Lower bounds from smaller clusters, for charges (+3, +2, −1, −2, −2) of masses (1, 1, 1, 1, 1) in a plane

Five point charges move in a continuous plane, with H = Σ pᵢ²/2mᵢ + Σᵢ<ⱼ qᵢqⱼ/rᵢⱼ and ħ = 1. Particles 1 to 5 have charges +3, +2, −1, −2, −2 and masses 1, 1, 1, 1, 1. E is the bottom of the spectrum, at zero total momentum, with identical particles symmetric in space. Labels such as 13 name groups of particles. Bound E by splitting H.

Bounds are rounded outwards (lower ones down, upper ones up). Gaps, and percentages of them, come from the printed numbers.

If H is split into pieces, E is at least the sum of their ground energies. An attraction −g/r with kinetic energy νk²/2, where the momentum k is conjugate to the separation, has the ground energy −2g²/ν. An isolated pair has ν = 1/mᵢ + 1/mⱼ:
attracting pairs | g | ν | energy alone
13 | 3 | 2 | −9
14, 15 | 6 | 2 | −36
23 | 2 | 2 | −4
24, 25 | 4 | 2 | −16

Drop the repulsions (12, 34, 35, 45) and divide each particle's kinetic energy equally among its attractions. Rounded down, the pairs get ν₁₃ = ν₁₄ = ν₁₅ = ν₂₃ = ν₂₄ = ν₂₅ = 5/6, so E ≥ −2[9/(5/6) + 2 × 36/(5/6) + 4/(5/6) + 2 × 16/(5/6)] = −280.80. Better, particle 1 gives 0.5 to 14 and 0.5 to 15; 2 gives 0.5 to 24 and 0.5 to 25; 3 gives 0.6 to 13 and 0.4 to 23; 4 gives 0.7 to 14 and 0.3 to 24; 5 gives 0.7 to 15 and 0.3 to 25. Then ν₁₃ = 0.6; ν₁₄ = ν₁₅ = 1.2; ν₂₃ = 0.4; ν₂₄ = ν₂₅ = 0.8, and E ≥ −2[9/0.6 + 2 × 36/1.2 + 4/0.4 + 2 × 16/0.8] = −250.00.

At zero total momentum p₁ can be eliminated, and any combination Σcₙpₙ with cⱼ − cᵢ = 1 (and c₁ = 0) is conjugate to the separation of i and j. A semidefinite program picks
k₁₃ = 0.29p₂ + p₃ + 0.2p₄ + 0.2p₅, ν₁₃ = 1.117
k₁₄ = 0.52p₂ + 0.4p₃ + p₄ + 0.34p₅, ν₁₄ = 1.576
k₁₅ = 0.52p₂ + 0.4p₃ + 0.34p₄ + p₅, ν₁₅ = 1.576
k₂₃ = −0.35p₂ + 0.65p₃ − 0.05p₄ − 0.05p₅, ν₂₃ = 0.78
k₂₄ = −0.63p₂ − 0.13p₃ + 0.37p₄ − 0.14p₅, ν₂₄ = 1.201
k₂₅ = −0.63p₂ − 0.13p₃ − 0.14p₄ + 0.37p₅, ν₂₅ = 1.201
To three decimals, Σνk² is 1.995p₂² + 1.991p₃² + 1.993p₄² + 1.993p₅² + 1.998p₂·p₃ + 2.005p₂·p₄ + 2.005p₂·p₅ + 2.014p₃·p₄ + 2.014p₃·p₅ + 1.988p₄·p₅, and twice the kinetic energy is 2p₂² + 2p₃² + 2p₄² + 2p₅² + 2p₂·p₃ + 2p₂·p₄ + 2p₂·p₅ + 2p₃·p₄ + 2p₃·p₅ + 2p₄·p₅. Unrounded, the latter minus the former is positive semidefinite. So E ≥ −2[9/1.117 + 2 × 36/1.576 + 4/0.78 + 2 × 16/1.201] ≥ −171.04.

A triple can also keep part of a repulsion. Each takes a positive part of the kinetic form, which fixes its three ν (rounded here, with their shares of the isolated values; the rest of each is spent in triples that lack that pair). Its energy is at least inf (hφ)/φ for its Hamiltonian h and any φ > 0 (Barta). Here log φ is a polynomial of 255 terms in compactified distances, and Bernstein expansions verify the infimum. With optimized shares:
134 (and likewise 135): potential −1.485/r₁₃ − 0.78/r₁₄ + 1.22/r₃₄, with ν₁₃ = 0.7138 (36%), ν₁₄ = 0.2456 (12%), ν₃₄ = 0.2332 (12%). Its pair 13 alone would have −6.179, and the triple is above −6.273.
145: potential −3.12/r₁₄ − 3.12/r₁₅ + 3.8/r₄₅, with ν₁₄ = 0.9721 (49%), ν₁₅ = 0.9721 (49%), ν₄₅ = 0.2607 (13%). Its pair 14 alone would have −20.03, and the triple is above −21.423.
234 (and likewise 235): potential −0.99/r₂₃ − 0.52/r₂₄ + 0.78/r₃₄, with ν₂₃ = 0.5497 (27%), ν₂₄ = 0.2126 (11%), ν₃₄ = 0.1231 (6.2%). Its pair 23 alone would have −3.566, and the triple is above −3.636.
245: potential −0.2/r₂₄ − 0.2/r₂₅ + 0.2/r₄₅, with ν₂₄ = 0.08926 (4.5%), ν₂₅ = 0.08926 (4.5%), ν₄₅ = 0.00979 (0.49%). Its pair 24 alone would have −0.8963, and the triple is above −1.124.
123: potential −0.03/r₁₃ − 0.02/r₂₃, with ν₁₃ = 0.02338 (1.2%), ν₂₃ = 0.02199 (1.1%), ν₁₂ = 0.00171 (0.086%). Its pair 13 alone would have −0.0770, and the triple is above −0.164.
124 (and likewise 125): potential −2.1/r₁₄ − 3.28/r₂₄ + 3/r₁₂, with ν₁₄ = 0.7019 (35%), ν₂₄ = 1.3301 (67%), ν₁₂ = 0.2483 (12%). Its pair 24 alone would have −16.18, and the triple is above −16.434.
So E ≥ −2 × 6.273 − 21.423 − 2 × 3.636 − 1.124 − 0.164 − 2 × 16.434 ≥ −75.40.

From above, 300 correlated Gaussians give E ≤ −60.71, in ball arithmetic. Relative to that energy:
pieces | E ≥ | gap | seconds
pairs, equal shares | −280.80 | 363% | –
pairs, tuned shares | −250.00 | 312% | –
pairs, mixed momenta | −171.04 | 182% | 0.03
triples | −75.40 | 24% | 330
Thus −75.40 ≤ E ≤ −60.71, from the row for triples. Triples close 87% of the gap that pairs leave.

The rest is uncertified. The triples' own trial energies add up to −74.29, so up to about 7.6% of their gap comes from bounding them, and the rest from the splitting. With the repulsions dropped, the best triples would give about −163. In the Gaussian state the repulsion is 23.6 (12), 11.5 (34, 35) and 19.7 (45), or 50% of the pairs' gap of 110.33. Each triple's mean in that state exceeds its bound. The last column is the loss, relative to |E|, of the best splitting without that triple and its copies.
triple | mean | excess, over all copies | loss without it
134 (×2) | −4.769 | 3.008 | 11%
145 | −18.071 | 3.352 | 23%
234 (×2) | −2.275 | 2.722 | 3.9%
245 | −0.647 | 0.477 | under 0.5%
123 | −0.115 | 0.049 | under 0.5%
124 (×2) | −13.896 | 5.076 | 46%

The relaxations' optimal ⟨1/r⟩, beside the Gaussian state's:
pairs | coupling | pairs' optimum | triples' optimum | Gaussians
12 | +6 | dropped | 3.4 | 3.93
13 | −3 | 10.7 | 5.8 | 3.47
14, 15 | −6 | 15.2 | 8.9 | 9.33
23 | −2 | 10.3 | 5.4 | 3.38
24, 25 | −4 | 13.3 | 7.3 | 5.89
34, 35 | +2 | dropped | 2.7 | 2.88
45 | +4 | dropped | 3.4 | 4.93